Bottom of the lowest band, from local energies, in a face-centred orthorhombic lattice with space group Fmmm

A particle in the infinite continuum has H = −∇² + V, where

V = 0.8 C₁ + 1.5 C₂
C₁ = cos 2x
C₂ = cos x cos y cos z

The coordinates are the phases bᵢ·r of the conventional cell's reciprocal basis, so ∇² = ∂x² + 1.5∂y² + 2∂z², with energies in units of ħ²b₁²/2m. Reciprocal vectors G = (h, j, l) have integer entries that are all even or all odd, and |G|² = h² + 1.5j² + 2l². Bound the least energy E₀, which is measured from V's mean.

Bounds are rounded outwards (lower ones down, upper ones up). Percentages come from the printed numbers.

Term by term V ≥ −(0.8×1 + 1.5×1) = −2.3, and subdividing the cell proves V ≥ v = −1.16. To improve on E₀ ≥ −1.16, write H = (∇ + ∇S)†·(∇ + ∇S) + ε, with S real and periodic. Here ε = V + ∇²S − |∇S|² is the local energy of exp(−S). The first term is nonnegative and annihilates exp(−S), so min ε ≤ E₀ ≤ max ε (Barta).

Build S from C₁ and C₂. Each symmetrized wave C below has −∇²C = tC, so its coefficient in ∇Cᵢ·∇Cⱼ is that in CᵢCⱼ times (tᵢ + tⱼ − t)/2.

wave | t | size at most
C₁ | 4 | 1
C₂ | 4.5 | 1
C₃ = cos 2y | 6 | 1
C₄ = cos 2z | 8 | 1
C₅ = cos 2x cos 2y | 10 | 1
C₆ = cos 2x cos 2z | 12 | 1
C₇ = cos 3x cos y cos z | 12.5 | 1
C₈ = cos 2y cos 2z | 14 | 1
C₉ = cos 4x | 16 | 1
C₁₀ = cos 2x cos 2y cos 2z | 18 | 1

C₁² = 1/2 + (1/2) C₉, so |∇C₁|² = 2 − 2 C₉
C₁C₂ = (1/2) C₂ + (1/2) C₇, so ∇C₁·∇C₂ = C₂ − C₇
C₂² = 1/8 + (1/8) C₁ + (1/8) C₃ + (1/8) C₄ + (1/8) C₅ + (1/8) C₆ + (1/8) C₈ + (1/8) C₁₀, so |∇C₂|² = 9/16 + (5/16) C₁ + (3/16) C₃ + (1/16) C₄ − (1/16) C₅ − (3/16) C₆ − (5/16) C₈ − (9/16) C₁₀

For S = s₁C₁ + s₂C₂, ε has mean −2 s₁² − 0.5625 s₂², and its terms include C₁ times 0.8 − 4 s₁ − 0.3125 s₂² and C₂ times 1.5 − 4.5 s₂ − 2 s₁s₂.

The coefficients 0.2 and 1/3 would make ∇²S cancel V. Tuned for a term-by-term estimate, S = 0.19 C₁ + 0.31 C₂ gives
ε = −0.12625625 + 0.00996875 C₁ − 0.0128 C₂ − 0.01801875 C₃ − 0.00600625 C₄ + 0.00600625 C₅ + 0.01801875 C₆ + 0.1178 C₇ + 0.03003125 C₈ + 0.0722 C₉ + 0.05405625 C₁₀.
The waves add up to at most 0.3450 in size, so E₀ ≥ −0.472.

Tuned for the true minimum, S = 0.17 C₁ + 0.27 C₂ gives
ε = −0.09880625 + 0.09721875 C₁ + 0.1932 C₂ − 0.01366875 C₃ − 0.00455625 C₄ + 0.00455625 C₅ + 0.01366875 C₆ + 0.0918 C₇ + 0.02278125 C₈ + 0.0578 C₉ + 0.04100625 C₁₀.
Subdivision proves −0.225 ≤ ε ≤ 0.41 everywhere.

Since min ε is concave in S, it can be maximized numerically, and then proved by subdivision. The listed waves join S in order of their terms' sizes in the last ε above. The shortfall is measured from the upper end of −0.124802 ≤ E₀ ≤ −0.124801, which Ritz's method and a Schur complement give in 771 fully symmetric functions (the ground state is positive, so it has that symmetry).

waves in S | rounded coefficients of C₁, C₂ | E₀ ≥ | relative shortfall | time
C₁ and C₂ | 0.17, 0.27 | −0.2197 | 76% | 0.1 s
+ C₇, C₉ | 0.18, 0.29 | −0.1865 | 49% | 0.2 s
+ C₃, C₈, C₁₀ | 0.19, 0.30 | −0.1439 | 15% | 2.3 s
+ C₄, C₅, C₆ | 0.19, 0.30 | −0.1341 | 7.5% | 1.7 s
+ 10 more from the previous row's ε | 0.19, 0.30 | −0.12570 | 0.72% | 0.8 s

Add one wave to C₁ and C₂ and optimize again, for six of the eight others. C₃ with a rounded coefficient of −0.0032 gives E₀ ≥ −0.2085 (removing 12% of the shortfall), C₆ with 0.0041 gives −0.2084 (12%), C₇ with 0.0049 gives −0.2081 (12%), C₈ with −0.00073 gives −0.2166 (3.3%), C₉ with 0.0015 gives −0.2120 (8.1%) and C₁₀ with 0.0025 gives −0.2077 (13%).

Second-order perturbation theory gives −0.8²×(1/2)/4 − 1.5²×(1/8)/4.5 ≈ −0.1425, which is provably too low, by about 14% of |E₀|.